Frustrating spins 1/2 and 1 on a pair of butterflies linked at the wing tips

Sites 1, 2, 5, 6 have spin s = 1; sites 3, 4, 7, 8 have spin s = 1/2. H = Σ J Sᵢ·Sⱼ over 12 bonds:
J = 4 on 3–7
J = 1 on 1–3, 1–4, 2–3, 2–4, 5–6, 5–8, 6–7
J = x on 1–2, 4–8, 5–7, 6–8
As x rises from 0, bound the first point x* at which the ground state's total spin changes.

Bounds are rounded outwards (lower ones down, upper ones up), and the intercepts and slopes of the states' lines are rounded up. Percentages come from the printed bounds.

Write H = A + xB. For x ≤ 0, Lieb–Mattis applies to the sublattices {1,2,5,7} and {3,4,6,8}, of spins 3×1 + 1/2 = 7/2 and 3×1/2 + 1 = 5/2, so S = 1. Let E be the lowest energy with S = 1, and F that of the other 6 sectors. Certified diagonalization (<0.1 s) gives, at x = 0:
S | multiplets | energy ≥ | slope ⟨B⟩ ≤
0 | 30 | −6.927 | −0.134
1 | 72 | −7.739 | 1.898
2 | 76 | −7.364 | 1.586
3 | 52 | −5.809 | 1.596
4 | 24 | −3.350 | 1.962
The 2 sectors left out have energy ≥ −0.749.

Split B into solvable pieces, with S(…) summing spins:
  S₈·S(4,6) ≥ −(1/2)×(3/2 + 1) = −1.25
  S₁·S₂ ≥ −1×(1 + 1) = −2
  S₅·S₇ ≥ −(1/2)×(1 + 1) = −1
So B ≥ −1.25 − 2 − 1 = −4.25. By Weyl, F ≥ −7.364 − 4.25x while E's state at x = 0 gives E ≤ −7.738 + 1.898x, so x* ≥ 0.374/6.148 ≥ 0.0608.

E and F are concave, so they lie above their chords and below their states' lines ⟨A⟩ + x⟨B⟩. The spin holds while one of E's lines is under F's chords, and has changed once one of F's lines is under E's chords. A coarse scan first finds the spin changed at x = 0.5, so start there.
x = 0.5: E ≥ −6.932 with line −6.61 − 0.643x, and F ≥ −7.057 (S = 0) with line −6.817 − 0.477x.
  −7.738 + 1.898x minus F's chord is −0.374 at 0 and 0.268 at 0.5, so x* ≥ 0.5×0.374/0.642 ≥ 0.29.
  −6.817 − 0.477x minus E's chord is 0.922 at 0 and −0.1235 at 0.5, so x* ≤ 0.5×0.922/1.0455 ≤ 0.45.
x = 0.4: E ≥ −7.018 with line −7.68 + 1.658x, and F ≥ −7.016 (S = 0) with line −6.873 − 0.353x.
  [0, 0.4] is safe: at worst, at 0.4, −7.0168 < −7.0160.
  −7.68 + 1.658x minus F's chord is −0.0008 at 0.4 and 0.206 at 0.5, so x* ≥ 0.4 + 0.1×0.0008/0.2068 ≥ 0.4003.
  −6.873 − 0.353x minus E's chord is 0.0038 at 0.4 and −0.1175 at 0.5, so x* ≤ 0.4 + 0.1×0.0038/0.1213 ≤ 0.4032.
x = 0.405: E ≥ −7.0093 with line −7.678 + 1.6515x, and F ≥ −7.0172 (S = 0) with line −6.8719 − 0.3586x.
  −7.678 + 1.6515x minus F's chord is −0.0014 at 0.4 and 0.0080575 at 0.405, so x* ≥ 0.4 + 0.005×0.0014/0.0094575 ≥ 0.4007.
  −6.8719 − 0.3586x minus E's chord is 0.00266 at 0.4 and −0.007833 at 0.405, so x* ≤ 0.4 + 0.005×0.00266/0.010493 ≤ 0.4013.

So 0.4007 ≤ x* ≤ 0.4013. The width is 0.15% of the lower end, and Weyl's bound reached 15% of that end. To first order in x, S = 0 would cross at (−6.927 + 7.739)/(1.898 + 0.134) ≈ 0.400. Classical spins start to cant near 0.286. Further diagonalization finds a ground state with S = 0 at x = 0.403, 0.5, 1, 1.5, 2, 3, 5 and 10.